Is there a gap in a four-state chain with the move 01 ↔ 32?

Each site of an infinite chain has the states |0⟩, |1⟩, |2⟩, |3⟩, and H = Σhᵢ, where hᵢ acts on 2 consecutive sites as P₁ + (1/2)P₂, with orthogonal projectors on
P₁: |01⟩ − |32⟩
P₂: the span of |02⟩, |21⟩
Bound Δ, the infimum of the positive spectrum over all finite defects and domain walls between zero-energy states.

All bounds are rounded outwards (lower ones down, upper ones up). The percentage width comes from the printed bounds.

The moves conserve the counts N(1) + N(2) and N(1) + N(3). Up to period 3, the repeating patterns on which no term acts are 0, 1, 2, 3, 03, 13, 003, 031, 033, 113, 123 and 133.

Upper bounds. H maps a finite defect in such patterns only to other shapes and positions of it, and any positive level among these is at least Δ. A search of thousands of defects for low levels gave these examples:
- …333 222… and …333 01 222… form a closed class, which stays in place. On it 2H = [[1,−1], [−1,1]]. Here there is 1 zero mode, and the next level is 1.
- …000 222… cannot move. On it H = 1/2.
- …000 111… and …000 32 111… form a closed class, which stays in place. On it 2H = [[1,−1], [−1,2]]. Here the lowest level is (3 − √5)/4 ≤ 0.190984.

On 3 sites, h₁+h₂ splits the strings on which it acts into connected classes:
001 032 (and 6 more with this spectrum): [[1,−1], [−1,1]]/2, eigenvalues 0, 1
002 (and 12 more with this spectrum): 1/2
011 321: [[1,−1], [−1,2]]/2, characteristic polynomial 4x² − 6x + 1, eigenvalues (3 − √5)/4, (3 + √5)/4
021: 1

A short certificate, checked exactly, is M = {h₁,h₂} + ΣᵢΣ_P aᵢ(P) g(P) Pᵢ ≥ 0, where h = Σg(P) P:
projector | g | a₁, a₂ | g − Σa
P₁ | 1 | 0.81, 0.01 | 0.18
P₂ | 1/2 | 0.01, 0.31 | 0.18
The anticommutators have total weight 1 at distance 1, as in H², and farther terms commute and have products ≥ 0. So the translates of M add up to at most H² − 0.18H, and Δ ≥ 0.18. On each class of connected states on which a term acts, M is
001 032 (and 3 more with this spectrum): [[1,−1], [−1,1]]/200, eigenvalues 0, 1/100
002 (and 5 more with this spectrum): 31/200
010 320 (and 2 more with this spectrum): [[81,−81], [−81,81]]/200, eigenvalues 0, 81/100
011 321: [[81,−131], [−131,212]]/200, characteristic polynomial 40000x² − 58600x + 11, eigenvalues 0.000188, 1.46
020 (and 6 more with this spectrum): 1/200
021: 33/50

Lower bounds. Let εₘ be the least nonzero level of m consecutive terms with open ends. Terms more than 1 apart commute, so their products are ≥ 0, and ‖h‖ ≤ 1. Squaring the block and adding its translates, as Knabe did, then gives Δ ≥ (mεₘ − 1)/(m − 1), which no length below makes positive. Gosset and Mozgunov's weights j(m + 1 − j) on the terms give (35/32)(ε₅ − 1/7) at m = 5. More flexibly, a semidefinite program makes Σᵢⱼhᵢhⱼ/(m − |i − j|) − γΣhᵢ/m + Y⊗1 − 1⊗Y ≥ 0 on the block, where Y acts on the excited states of m − 1 terms, within each class of strings that they connect. Over all translates Y cancels and only distant products are missing, so H² ≥ γH and Δ ≥ γ.
m | largest matrix | εₘ ≥ | in the class of | Gosset–Mozgunov | unknowns in Y | γ | seconds
2 | 2 | 0.1909 | 011 | none | 3 | 0.190982 | 0.06
3 | 4 | 0.1909 | 0011 | none | – | not run | 0.02
4 | 4 | 0.1909 | 00011 | none | – | not run | 0.06
5 | 8 | 0.1909 | 000011 | 0.0525 | – | not run | 0.2

What mattered at m = 2. Each version of that inequality is limited by a worst block state (uncertified), whose products at distance 0, 1, … add up to about the best γ, in units of its energy. With Y = 0 it has 38, 62% of its energy on successive terms, whereas Y forces equal shares.
version | % of its energy in the leading parts of h | products by distance | γ
Y = 0 | P₂: 62, P₁: 38 | 0.689, −0.970 | none
full | P₂: 72, P₁: 28 | 0.638, −0.447 | 0.190982

So 0.190982 ≤ Δ ≤ 0.190984, a width of 0.0010% of the upper bound.